Weighted Anderson clusters for a spin-½ Heisenberg strip with three sites and three squares per cell

Each cell n ∈ ℤ has spins aₙ, bₙ and cₙ of length ½ (ħ = 1), and

H = Σₙ [−aₙ·bₙ − aₙ·aₙ₊₁ − bₙ·bₙ₊₁ + 0.25 (bₙ·cₙ + cₙ·aₙ₊₁)].

Bound the ground-state energy per cell, e, by sharing each coupling among its copies in a finite cluster, equally and then optimally.

Gaps and percentage ranges come from the printed, rounded bounds, and the ranges are rounded outwards (lower ends down, upper ends up).

If the translates of K add up to H, then e is at least K's lowest level. All bounds are verified and rounded outwards. On the consecutive sites a₁, b₁, c₁, a₂, b₂ (written a₁…b₂), equal shares give

K = −(1/2) (a₁·b₁ + a₂·b₂) − a₁·a₂ − b₁·b₂ + (1/4) (b₁·c₁ + c₁·a₂).

For total spin 3/2, with a₁ + b₁, a₁ + b₁ + c₁ and a₁ + b₁ + c₁ + a₂ of lengths (0, ½, 1), (1, ½, 1), (1, 3/2, 1) or (1, 3/2, 2), the matrix is [[5/16, √3/16, √6/8, −√10/8], [√3/16, −35/48, 7√2/24, √30/24], [√6/8, 7√2/24, 5/48, −√15/48], [−√10/8, √30/24, −√15/48, 5/16]]. The sectors of K begin at −0.405 for total spin ½ (5 multiplets), −(1 + √201)/16 ≈ −0.949 for 3/2 (4) and −0.625 for 5/2 (1). So e ≥ −0.949.

On b₁…a₃, equal shares give

K = −a₂·b₂ − a₂·a₃ − b₁·b₂ + (1/8) (b₁·c₁ + b₂·c₂ + c₁·a₂ + c₂·a₃).

The sectors of K begin at −0.585 for total spin 0 (5 multiplets), −0.9473 for 1 (9), −0.8125 for 2 (5) and −0.625 for 3 (1). So e ≥ −0.948.

The lowest multiplet has ⟨b₁·c₁⟩ = −0.44 and ⟨b₂·c₂⟩ = −0.38; ⟨c₁·a₂⟩ = −0.38 and ⟨c₂·a₃⟩ = −0.44. To first order, moving part of a positive coupling to a copy with a higher mean raises the level. Optimizing and rounding gives

K = −a₂·b₂ − a₂·a₃ − b₁·b₂ + 0.1 b₁·c₁ + 0.15 b₂·c₂ + 0.15 c₁·a₂ + 0.1 c₂·a₃.

The sectors of K begin at −0.608 for total spin 0, −0.946 for 1, −0.813 for 2 and −0.625 for 3. So e ≥ −0.946.

Matrix-product states of bond dimension χ give e ≤ −0.901 (χ = 2), −0.9128 (χ = 4), −0.9145 (χ = 8) and −0.9146 (χ = 16 to 48). For 12 of the 26 clusters tried, picked by their results, the table has the lower bound with equal shares, that level's total spin, and the bound with optimized shares. A gap is the distance to −0.9146 as a fraction of |e| ≈ 0.9146.

cluster | spins | states | equal shares | total spin | gap | optimized | gap | time
a₁…b₂ | 5 | 32 | −0.949 | 3/2 | 3.8% | −0.949 | 3.8% | 0.01 s
b₁…a₃ | 6 | 64 | −0.948 | 1 | 3.7% | −0.946 | 3.4% | 0.01 s
a₁…a₃ | 7 | 128 | −0.940 | 3/2 | 2.8% | −0.937 | 2.4% | 0.04 s
a₁…b₃ | 8 | 256 | −0.934 | 2 | 2.1% | −0.932 | 1.9% | 0.08 s
b₁…a₄ | 9 | 512 | −0.934 | 3/2 | 2.1% | −0.930 | 1.7% | 0.2 s
a₁…a₄ | 10 | 1024 | −0.931 | 2 | 1.8% | −0.927 | 1.4% | 0.3 s
b₁…b₄ | 10 | 1024 | −0.931 | 2 | 1.8% | −0.927 | 1.4% | 0.3 s
c₁…c₄ | 10 | 1024 | −0.936 | 1 | 2.3% | −0.931 | 1.8% | 0.2 s
a₁…b₄ | 11 | 2048 | −0.928 | 5/2 | 1.5% | −0.9245 | 1.1% | 0.3 s
b₁…a₅ | 12 | 4096 | −0.929 | 2 | 1.6% | −0.9236 | 0.98% | 1 s
a₁…a₅ | 13 | 8192 | −0.927 | 5/2 | 1.4% | −0.9221 | 0.82% | 4 s
a₁…b₅ | 14 | 16384 | −0.9245 | 3 | 1.1% | −0.9211 | 0.71% | 7 s

So −0.9211 ≤ e ≤ −0.9146. The lower bound comes from the row a₁…b₅, by a separate certificate that is not printed. Optimized, b₁…a₅ already beats the −0.9245 of 14 spins with equal shares. The cluster c₁…c₄, which cuts a₁·a₂, b₁·b₂, b₁·c₁ on the left and a₄·a₅, b₄·b₅, c₄·a₅ on the right, leaves an optimized gap of 0.0164, which is 1.3 times the 0.0124 of a₁…a₄, which cuts a₀·a₁, b₀·b₁, c₀·a₁ on the left and a₄·b₄, a₄·a₅, b₃·b₄ on the right. On a₁…b₄ optimizing gains 0.0035. With the rest kept equal, reweighting aₙ·bₙ, aₙ·aₙ₊₁ and bₙ·bₙ₊₁ alone recovers 76% of the unrounded gain; bₙ·cₙ and cₙ·aₙ₊₁ alone, 38% (separate gains need not add up).

On a₁…b₅, the rounded shares below, listed from left to right, prove e ≥ −0.9212. This cluster's −0.9211 in the table above uses the shares before rounding. At the optimum, some state of the lowest level gives all copies of a term one mean. The means are uncertified.

term | copies' means at equal shares | new shares | common mean at the optimum | trial state
aₙ·bₙ | 0.25, 0.25, 0.25, 0.25, 0.25 | −0.01, −0.3, −0.38, −0.3, −0.01 | 0.247 | 0.247
aₙ·aₙ₊₁ | 0.25, 0.24, 0.24, 0.24 | −0.12, −0.3, −0.38, −0.2 | 0.244 | 0.242
bₙ·bₙ₊₁ | 0.24, 0.24, 0.24, 0.25 | −0.2, −0.38, −0.29, −0.13 | 0.244 | 0.242
bₙ·cₙ | −0.42, −0.37, −0.37, −0.37 | 0.02, 0.08, 0.09, 0.06 | −0.374 | −0.367
cₙ·aₙ₊₁ | −0.37, −0.37, −0.37, −0.42 | 0.06, 0.09, 0.08, 0.02 | −0.374 | −0.367

The classical energy is −0.875, so fluctuations deepen it by 4.5 to 5.3%. Linear spin-wave theory gives −0.9093, above [−0.9211, −0.9146].

With coupling J on bₙ·cₙ and cₙ·aₙ₊₁, the cluster b₁…a₃ has these rounded best shares. The upper bounds use χ ≤ 16.

J | equal-share bound | shares of bₙ·cₙ | cₙ·aₙ₊₁ | e ≥ | e ≤
0.125 | −0.847 | 3/64, 5/64 | 5/64, 3/64 | −0.846 | −0.826
0.375 | −1.052 | 0.14, 0.235 | 0.22, 0.155 | −1.049 | −1.009
0.5 | −1.158 | 0.2, 0.3 | 0.3, 0.2 | −1.154 | −1.109
0.75 | −1.376 | 0.3, 0.45 | 0.4, 0.35 | −1.371 | −1.319